Choosing N-representability conditions beyond P, Q and G: the π electrons of triplet meta-xylylene with its C6–C7 bond stretched to 2.85 Å

Triplet meta-xylylene (C₈H₈, SMILES [CH2]c1cccc([CH2])c1, with its heavy atoms numbered from the left), with its C6–C7 bond stretched from 1.38 to 2.85 Å. Bond lengths in Å: C2–C3, C5–C6 1.43; C3–C4, C4–C5 1.38; C6–C8, C2–C8 1.41. We keep 8 electrons in 8 atom-centred combinations of ROHF/6-31G orbitals of the triplet, and freeze the other 48. They are 1 = p(C1), 2 = p(C2), 3 = p(C3), 4 = p(C4), 5 = p(C5), 6 = p(C6), 7 = p(C7), 8 = p(C8).

H = Σ h_pq E_pq + ½ Σ (pq|rs)(E_pq E_rs − δ_qr E_ps), where E_pq = a_p†a_q + b_p†b_q, and a and b annihilate up and down electrons. Our bounds are for this finite model, defined by these rounded integrals, with h_pq = h_qp, (pq|rs) = (qp|rs) = (rs|pq) and all others zero. Repulsion integrals under 2 were replaced by their mean field. All energies are in millihartree.
h11 = −1564, h22 = −1990, h33 = −1869, h44 = −1822, h55 = −1836, h66 = −1885, h77 = −1217, h88 = −1918, h12 = −123, h13 = 5, h14 = 2, h15 = 1, h16 = 2, h18 = 6, h23 = −119, h24 = 8, h25 = −10, h26 = 8, h28 = −123, h34 = −128, h35 = 7, h36 = −10, h38 = 7, h45 = −130, h46 = 6, h48 = −10, h56 = −119, h57 = 2, h58 = 3, h67 = −11, h68 = −121, h78 = 2
(11|11) = 579, (11|22) = 319, (11|33) = 201, (11|44) = 137, (11|55) = 122, (11|66) = 136, (11|77) = 84, (11|88) = 202, (22|22) = 651, (22|33) = 322, (22|44) = 204, (22|55) = 178, (22|66) = 202, (22|77) = 102, (22|88) = 324, (33|33) = 620, (33|44) = 325, (33|55) = 205, (33|66) = 177, (33|77) = 92, (33|88) = 203, (44|44) = 630, (44|55) = 325, (44|66) = 202, (44|77) = 102, (44|88) = 179, (55|55) = 624, (55|66) = 318, (55|77) = 136, (55|88) = 203, (66|66) = 632, (66|77) = 179, (66|88) = 320, (77|77) = 569, (77|88) = 136, (88|88) = 621
(12|12) = 4, (23|23) = 5, (28|28) = 5, (34|34) = 5, (45|45) = 5, (56|56) = 4, (68|68) = 4
(11|12) = −3, (11|13) = 3, (11|15) = −2, (11|18) = 3, (11|23) = −3, (11|28) = −4, (11|34) = −2, (11|68) = −2, (22|12) = −6, (22|13) = 2, (22|15) = −2, (22|18) = 2, (22|23) = −11, (22|24) = 2, (22|25) = 3, (22|26) = 2, (22|28) = −11, (22|34) = −3, (22|38) = 2, (22|68) = −3, (33|12) = −3, (33|13) = 5, (33|23) = −9, (33|28) = −3, (33|34) = −10, (33|35) = 4, (33|36) = 3, (33|45) = −4, (44|12) = −2, (44|23) = −3, (44|24) = 2, (44|34) = −10, (44|35) = 2, (44|45) = −10, (44|46) = 2, (44|48) = 3, (44|56) = −3, (55|12) = −2, (55|15) = −3, (55|25) = 2, (55|34) = −4, (55|35) = 3, (55|45) = −9, (55|46) = 2, (55|56) = −9, (55|58) = 3, (55|68) = −3, (66|12) = −2, (66|26) = 2, (66|28) = −3, (66|36) = 3, (66|45) = −3, (66|46) = 2, (66|56) = −9, (66|58) = 2, (66|67) = −4, (66|68) = −10, (77|67) = −2, (88|12) = −3, (88|18) = 5, (88|23) = −3, (88|28) = −8, (88|48) = 3, (88|56) = −3, (88|58) = 3, (88|68) = −9

How cheaply can we bound the energy E of the lowest triplet to within 2? The variational 2-RDM (two-electron reduced density matrix) lower bound, or bootstrap, is a semidefinite program. Its unknowns are the one- and two-body moments (expectation values), and it minimizes ⟨H⟩ under conditions that the true state meets. The moments that it finds, the minimizer, need not be those of any state. They can be taken real, and averaged over spin rotations. For an open shell, averaging over rotations makes the program smaller but the bound weaker. We start with the sum rules ⟨N⟩ = 8, ⟨E_pq N⟩ = 8⟨E_pq⟩ and ⟨S²⟩ = 2, and with ⟨O†O⟩ ≥ 0 for every O that removes two electrons (the P condition), adds two (Q) or moves one (G). At each step we try further conditions, going on to larger ones, up to a limit, if none gains much. We shortlist them by their results, and from that list keep the cheapest that meets the target, or else the cheapest that gains at least half as much as the best.

For orbital 1, say, α1 = a1†a1, β1 = b1†b1, α1′ = 1 − α1, n1 = E11, q1 = n1 − 1, S1 is its spin, and s1 projects on single occupation. A configuration lists the number of electrons in each orbital. The upper bound comes from a trial state, here the lowest triplet eigenvector, at −9238.78. Its main configurations, with their weights rounded down, are 11111111 22.2%, 11021111 3.1%, 11201111 3.0%, 11111012 3.0%, 11111210 2.8%, 11120111 2.8%. Numbers are computed in floating point unless they are called proved. Proved bounds are rounded outwards. Unproved energies and gains can be off by 1 in their last digit, as we round them so that they add up. Working uses the printed numbers, an expectation value given without working uses the unrounded moments, and a 0 may be a small number rounded.

Step 1. P, Q and G give −9262.17, which leaves a gap of 23.39. We show a few of the moments, rounded, in units of 10⁻³. We mostly pick ones that differ a lot from the trial state's, or that a test below depends on.
moment | meaning | trial state | minimizer
S1·S2 | spin correlation of p(C1) and p(C2) | −230 | −294
S2·S5 | spin correlation of p(C2) and p(C5) | −70 | −36
S3·S7 | spin correlation of p(C3) and p(C7) | 55 | 83
S5·S7 | spin correlation of p(C5) and p(C7) | 55 | 85
E21 | an electron from p(C1) to p(C2) | 539 | 563
E52 | an electron from p(C2) to p(C5) | −213 | −195
E23E82 | electrons from p(C3) to p(C2) and from p(C2) to p(C8) | 269 | 289
Against the trial state, the minimizer changes the terms of H that move no electrons by −32.6. Among the others, it saves most on moving an electron from p(C1) to p(C2) (−6.6).

Erdahl's T1 condition is ⟨O†O + OO†⟩ ≥ 0 for any sum O of products of three annihilators. The three-body terms cancel. T2 is like T1, but for products of a creator followed by two annihilators. The negative eigenvalues of the whole T1 matrix, over spin orbitals, add up to −1132 in those units, with most weight on products of the orbitals 128 (3%), 123 (3%), 345 (3%) and 125 (3%). Those of T2 add up to −4726, led by 2†12 (1%), 8†12 (1%), 3†12 (1%) and 2†28 (1%).

To find the numbered tests, we scan thousands of simple inequalities at the minimizer, and pick a few that it breaks, favouring short ones with a large estimated gain. For contrast, we sometimes add one that it meets.

(1) This tests the amplitude for moving an electron from p(C3) to p(C8) with the T1 operators u = a1a2a3, v = a1a2a8 and w = a1a2a5, writing (u,v) for ⟨u†v + vu†⟩.
(u,u) = ⟨α1α2α3 + α1′α2′α3′⟩ = ⟨¼ + ¼ q1q2 + ¼ q1q3 + ¼ q2q3 + ⅓ S1·S2 + ⅓ S1·S3 + ⅓ S2·S3⟩ = 250 + ¼(−120) + ¼(−7) + ¼(−119) + ⅓(−294) + ⅓(58) + ⅓(−179) ≈ 50
(v,v) = ⟨α1α2α8 + α1′α2′α8′⟩ = ⟨¼ + ¼ q1q2 + ¼ q1q8 + ¼ q2q8 + ⅓ S1·S2 + ⅓ S1·S8 + ⅓ S2·S8⟩ = 250 + ¼(−120) + ¼(−8) + ¼(−123) + ⅓(−294) + ⅓(59) + ⅓(−188) ≈ 46
(w,w) = ⟨α1α2α5 + α1′α2′α5′⟩ = ⟨¼ + ¼ q1q2 + ¼ q1q5 + ¼ q2q5 + ⅓ S1·S2 + ⅓ S1·S5 + ⅓ S2·S5⟩ = 250 + ¼(−120) + ¼(−1) + ¼(−28) + ⅓(−294) + ⅓(44) + ⅓(−36) ≈ 117
(u,v) = ⟨−a8†a3 + a8†a3α1 + a8†a3α2⟩ = ⟨−⅙ E83 + ⅙ E83q1 + ⅙ E83q2 − ⅙ E13E81 − ⅙ E23E82⟩ = −⅙(2) + ⅙(−20) + ⅙(−83) − ⅙(−69) − ⅙(289) ≈ −54
(u,w) = ⟨−a5†a3 + a5†a3α1 + a5†a3α2⟩ = ⟨−⅙ E53 + ⅙ E53q1 + ⅙ E53q2 − ⅙ E13E51 − ⅙ E23E52⟩ = −⅙(−4) + ⅙(14) + ⅙(35) − ⅙(64) − ⅙(−140) = 21.5
(v,w) = ⟨−a8†a5 + a8†a5α1 + a8†a5α2⟩ = ⟨−⅙ E85 + ⅙ E85q1 + ⅙ E85q2 − ⅙ E15E81 − ⅙ E25E82⟩ = −⅙(2) + ⅙(14) + ⅙(38) − ⅙(55) − ⅙(−143) = 23
For O = 3u + 3v − w, (O,O) = 9(50) + 9(46) + 117 + 18(−54) − 6(21.5) − 6(23) = −258, which is impossible. The trial state gives 114.

(2) While p(C7) holds one electron, the other orbitals have spin ½ or 3/2, to make 1 in all. Then S7·S = ½(S² + S7² − (S − S7)²) is 1 or −½. So S7·S ≤ s7.
⟨S7·S⟩ = ⟨¾ s7 + S1·S7 + S2·S7 + S3·S7 + S4·S7 + S5·S7 + S6·S7 + S7·S8⟩ = ¾(999) + 177 + (−39) + 83 + (−12) + 85 + (−31) + 63 ≈ 1075
⟨s7 − S7·S⟩ = 999 − 1075 = −76, which is impossible. The trial state gives 0.

T2′ extends T2 by letting each of its two squares add its own single annihilators, on any of the same orbitals, to O. Braces limit O to some orbitals. Three sets in braces give the orbitals for each of O's three factors. Doublet or quartet limits O to that spin. We can ask that a few orbitals have a positive reduced density matrix, with only the electron numbers and spins that the other orbitals can complete. Its higher moments are new unknowns, shared with any other condition on those orbitals. A triangle inequality says that the probabilities of an occupation pattern on three spin orbitals and of its opposite have a nonnegative sum.
A condition's cost is its number of Lagrange multipliers: one for an equation or inequality, and r(r + 1)/2 for each spin block with r rows, which makes 6304 for P, Q and G. Its least eigenvalue is that of its matrix at the current minimizer, in the moments' units, with a row for each distinct product of operators. Its gain is the rise in the bound when we add it and solve again. A density matrix has a row for each allowed state. Higher moments are chosen to make the least eigenvalue as large as possible, even where kept conditions share them.
To search for good orbitals for a type of condition, we estimate the gains of many choices, solve with up to three of the most promising, and list the best. Other candidates may just take the orbitals of a numbered test. In all we solve with 13 conditions, and list 8.
condition | cost | least eigenvalue | gain
(1) with any coefficients | 6 | −13 | 1.24
(2) for every choice of orbitals | 8 | – | 1.07
T2′ on {1,2} | 81 | 12 | 0.00
T2′ on {1}†{1,2}{2,3,5,8} | 353 | −13 | 0.88
quartet T2 on {1,2,3,5,6,8}†{1,3,8}{2,3,8} | 666 | −15 | 1.06
density matrix of {1,2,3,8} | 943 | −0.27 | 3.02
all triangle inequalities | 1120 | 0.32 | 0.00
T1 on {1,2,8}{2,4,6}{1,2,3,4} | 1299 | −14 | 3.62
We keep the density matrix of {1,2,3,8}, and the gap falls to 20.37.

Step 2.
moment | meaning | trial state | minimizer
S1·S5 | spin correlation of p(C1) and p(C5) | 69 | 43
S3·S4 | spin correlation of p(C3) and p(C4) | −281 | −306
S3·S5 | spin correlation of p(C3) and p(C5) | 71 | 59
S3·S7 | spin correlation of p(C3) and p(C7) | 55 | 90
E21 | an electron from p(C1) to p(C2) | 539 | 548

The negative eigenvalues of T1 add up to −909, led by 345 (4%), 568 (3%), 347 (3%) and 127 (3%). Those of T2 add up to −3845, led by 5†68 (1%), 4†45 (1%), 5†34 (1%) and 6†56 (1%).

(3) This tests the amplitude for moving an electron from p(C4) to p(C6) with the T1 operators u = a3a4a5, v = a3a5a6 and w = a1a4a5.
(u,u) = ⟨α3α4α5 + α3′α4′α5′⟩ = ⟨¼ + ¼ q3q4 + ¼ q3q5 + ¼ q4q5 + ⅓ S3·S4 + ⅓ S3·S5 + ⅓ S4·S5⟩ = 4
(v,v) = ⟨α3α5α6 + α3′α5′α6′⟩ = ⟨¼ + ¼ q3q5 + ¼ q3q6 + ¼ q5q6 + ⅓ S3·S5 + ⅓ S3·S6 + ⅓ S5·S6⟩ = 126
(w,w) = ⟨α1α4α5 + α1′α4′α5′⟩ = ⟨¼ + ¼ q1q4 + ¼ q1q5 + ¼ q4q5 + ⅓ S1·S4 + ⅓ S1·S5 + ⅓ S4·S5⟩ = 127
(u,v) = ⟨a6†a4 − a6†a4α3 − a6†a4α5⟩ = ⟨⅙ E64 − ⅙ E64q3 − ⅙ E64q5 + ⅙ E34E63 + ⅙ E54E65⟩ = 33
(u,w) = ⟨−a3†a1 + a3†a1α4 + a3†a1α5⟩ = ⟨−⅙ E31 + ⅙ E31q4 + ⅙ E31q5 − ⅙ E41E34 − ⅙ E51E35⟩ = 15
(v,w) = ⟨−a3†a6†a4a1⟩ = ⟨−⅙ E31E64 + ⅙ E61E34⟩ = −20
For O = 8u − 2v − w, (O,O) = 64(4) + 4(126) + 127 − 32(33) − 16(15) + 4(−20) = −489, which is impossible. The trial state gives 223. Mixing in 489/712 ≈ 69% of the trial state would repair it, so alone it can close at most that much of the gap.

(4) An odd number of electrons in p(C3), p(C4) and p(C5) leaves a net spin. With Y = q3 + q4 + q5 and T = S3 + S4 + S5, Y + 2Tz is odd, so its square is at least 1, and averaging over rotations gives 3Y² + 4T² ≥ 3.
⟨Y²⟩ = ⟨3 − s3 − s4 − s5 + 2 q3q4 + 2 q3q5 + 2 q4q5⟩ = 3000 − 691 − 672 − 701 + 2(−175) + 2(11) + 2(−152) = 304
⟨T²⟩ = ⟨¾ s3 + ¾ s4 + ¾ s5 + 2 S3·S4 + 2 S3·S5 + 2 S4·S5⟩ = ¾(691) + ¾(672) + ¾(701) + 2(−306) + 2(59) + 2(−253) = 548
⟨3Y² + 4T² − 3⟩ = 3(304) + 4(548) − 3000 = 104, so it holds. The trial state gives 351.

We solve with 19 conditions, and list 10.
condition | cost | least eigenvalue | gain
(3) alone | 1 | – | 0.50
T2′ on {1,2} | 81 | 13 | 0.00
density matrix of {1,7,8} | 105 | −0.17 | 0.05
quartet T2 on {2,4,5,6,8} | 1275 | −10 | 1.25
T1 on {2,4,6}{3,6,8}{3,4,5,6,8} | 1446 | −15 | 2.98
T2′ on {3,5,6}†{2,3,4}{3,4,5} | 1549 | −9.3 | 1.35
T1 on {2,3,4,5,6,8} | 2695 | −16 | 5.87
T2′ on {3,5,6,8} | 2928 | −10 | 0.83
quartet T2 on {3,4,5,6}†{1,2,4,5,6}{2,3,4,5,6,8} | 3240 | −13 | 3.10
T2′ on {2,3,4,5,6}†{3,5,6}{4,5,6} | 3705 | −13 | 1.80
We keep T1 on {2,4,6}{3,6,8}{3,4,5,6,8}, and the gap falls to 17.39.

Step 3.
moment | meaning | trial state | minimizer
S1·S5 | spin correlation of p(C1) and p(C5) | 69 | 40
S4·S7 | spin correlation of p(C4) and p(C7) | −23 | 4
S6·S7 | spin correlation of p(C6) and p(C7) | −27 | −57
E21 | an electron from p(C1) to p(C2) | 539 | 546
E86 | an electron from p(C6) to p(C8) | 649 | 656

The negative eigenvalues of T1 add up to −699, led by 125 (4%), 347 (4%), 127 (3%) and 457 (3%). Those of T2 add up to −2918, led by 2†12 (1%), 7†34 (1%), 1†17 (1%) and 3†12 (1%).

We solve with 12 conditions, and list 7.
condition | cost | least eigenvalue | gain
density matrices of all pairs | 420 | −0.05 | 0.00
T2′ on {1,7,8} | 606 | −0.76 | 0.00
quartet T2 on {3,4,5,8}†{3,5,6,8}{4,5,6,8} | 820 | −1.8 | 0.07
density matrix of {3,4,5,8} | 943 | −0.11 | 1.29
T2′ on {3,4,5,8} | 2928 | −4.1 | 0.32
T1 on {1,2,3,4,5,6,8} | 6958 | −16 | 8.45
T2 on {1,2,4,5,6,8}†{2,6,8}{1,2,5,6,8} | 9486 | −5.9 | 0.67
We keep T1 on {1,2,3,4,5,6,8}, and the gap falls to 8.94.

Step 4. The unit is now 10⁻⁴.
moment | meaning | trial state | minimizer
S3·S7 | spin correlation of p(C3) and p(C7) | 546 | 919
S4·S7 | spin correlation of p(C4) and p(C7) | −231 | 8
S6·S7 | spin correlation of p(C6) and p(C7) | −270 | −695
E21 | an electron from p(C1) to p(C2) | 5390 | 5428
E76 | an electron from p(C6) to p(C7) | 333 | 699
Against the trial state, the minimizer changes the terms of H that move no electrons by −13.8. Among the others, it saves most on moving an electron from p(C6) to p(C7) (−1.1), then an electron from p(C1) to p(C2) (−1.1).

The negative eigenvalues of T1 add up to −2783, led by 347 (8%), 457 (7%), 127 (7%) and 278 (4%). Those of T2 add up to −12763, led by 7†34 (2%), 7†45 (2%), 7†12 (2%) and 4†37 (1%).

We solve with 12 conditions, and list 10.
condition | cost | least eigenvalue | gain
density matrices of all pairs | 420 | −1.6 | 0.03
density matrix of {1,6,7,8} | 943 | −0.97 | 0.08
density matrix of {3,4,5,8} | 943 | −0.31 | 0.16
all triangle inequalities | 1120 | 9.9 | 0.00
density matrices of {1,6,7,8} and {5,6,7,8} | 1886 | −1.0 | 0.11
T2′ on {1,2,3,4,5,6,7,8}†{7}{1,2,4,5,6,8} | 7504 | −345 | 0.30
quartet T2 on {1,2,3,5,6,8}†{1,2,3,5,6,8}{2,3,4,5,6,8} | 8001 | −39 | 0.69
all of T1 | 15792 | −200 | 0.81
quartet T2 | 25200 | −99 | 1.99
T2 on {1,2,3,4,5,6,7}†{1,2,3,5,7}{1,3,4,5,6,7} | 57456 | −283 | 0.34
We keep quartet T2, and the gap falls to 6.95.

Step 5.
moment | meaning | trial state | minimizer
S2·S5 | spin correlation of p(C2) and p(C5) | −698 | −582
S6·S7 | spin correlation of p(C6) and p(C7) | −270 | −553
S7·S8 | spin correlation of p(C7) and p(C8) | 525 | 656
E21 | an electron from p(C1) to p(C2) | 5390 | 5459
E76 | an electron from p(C6) to p(C7) | 333 | 555

The negative eigenvalues of T2 add up to −4372, led by 7†45 (3%), 7†12 (2%), 1†27 (2%) and 4†57 (2%).

We solve with 5 conditions, and list 4.
condition | cost | least eigenvalue | gain
density matrix of {1,2,6,7} | 943 | −0.44 | 0.05
all triangle inequalities | 1120 | 6.4 | 0.00
T2′ on {2,3,5,6,7,8}†{1,6,7,8}{1,2,6,7,8} | 14391 | −27 | 0.12
T2′ on {2,3,4,5,6,8} | 30201 | −72 | 1.98
We keep T2′ on {2,3,4,5,6,8}, and the gap falls to 4.97.

Step 6.
moment | meaning | trial state | minimizer
S4·S7 | spin correlation of p(C4) and p(C7) | −231 | −66
S5·S7 | spin correlation of p(C5) and p(C7) | 551 | 803
S6·S7 | spin correlation of p(C6) and p(C7) | −270 | −817
E21 | an electron from p(C1) to p(C2) | 5390 | 5434
E76 | an electron from p(C6) to p(C7) | 333 | 670

The negative eigenvalues of T1 add up to −1364, led by 457 (8%), 347 (4%), 277 (3%) and 377 (3%). Those of T2 add up to −4971, led by 7†45 (2%), 6†77 (2%), 4†57 (1%) and 4†47 (1%).

condition | cost | least eigenvalue | gain
density matrices of all pairs | 420 | −1.0 | 0.01
T2′ on {2,3,4,5,6,7,8}†{7}{1,2,3,4,5,6,7,8} | 8606 | −122 | 0.12
T2′ on {2,3,5,6,7,8}†{1,6,7,8}{1,2,6,7,8} | 14391 | −31 | 0.11
all of T1 | 15792 | −119 | 0.40
We keep all of T1, and the gap falls to 4.57.

Step 7.
moment | meaning | trial state | minimizer
S4·S7 | spin correlation of p(C4) and p(C7) | −231 | −122
S5·S7 | spin correlation of p(C5) and p(C7) | 551 | 722
S6·S7 | spin correlation of p(C6) and p(C7) | −270 | −784
E21 | an electron from p(C1) to p(C2) | 5390 | 5428
E76 | an electron from p(C6) to p(C7) | 333 | 505
Against the trial state, the minimizer changes the terms of H that move no electrons by −7.9. Among the others, it saves most on moving an electron from p(C1) to p(C2) (−1.1), then an electron from p(C6) to p(C7) (−0.5).

The negative eigenvalues of T2 add up to −633, led by 7†77 (4%), 1†17 (3%), 4†47 (3%) and 3†37 (3%).

We solve with 3 conditions, and list 2.
condition | cost | least eigenvalue | gain
density matrix of {1,2,3,5} | 943 | −0.01 | 0.01
T2′ on {1,2,3,5,6,8} | 30201 | −68 | 1.32
We keep T2′ on {1,2,3,5,6,8}, and the gap falls to 3.25.

In one more step we solve with 4 conditions, but the one that we would keep narrows the gap by only 3%. We stop without it.

These seven additions cost 110741, and fall short of the target. Leaving out each addition in turn would lose 0.00, 0.00, 0.00, 0.11, 1.60, 0.33 and 1.32. For comparison, P, Q and G would leave 8.29 with all of T1 at a cost of 15792, or 1.38 with all of T2′ at a cost of 164856.

For the member of the multiplet with Sz = S, which S₊ annihilates, instead of the average over rotations, P, Q and G alone would cost 18200 and leave an energy gap of 14.09.

For the conditions that we kept, the Lagrange multipliers write H as a constant plus terms with nonnegative expectation values (a sum-of-squares certificate, too long to print). Rounding them and the trial state, checking in exact arithmetic and rounding the result outwards proves −9242.03 ≤ E ≤ −9238.77.
Evaluating the certificate in the trial state shows where the remaining gap is, rounded so as to add up: 0.14 in P, 0.11 in Q, 0.65 in G, 0.01 in the density matrix of {1,2,3,8}, 0.21 in quartet T2, 0.57 in T2′ on {2,3,4,5,6,8}, 0.84 in all of T1 and 0.72 in T2′ on {1,2,3,5,6,8}. The other conditions have under 0.01 each.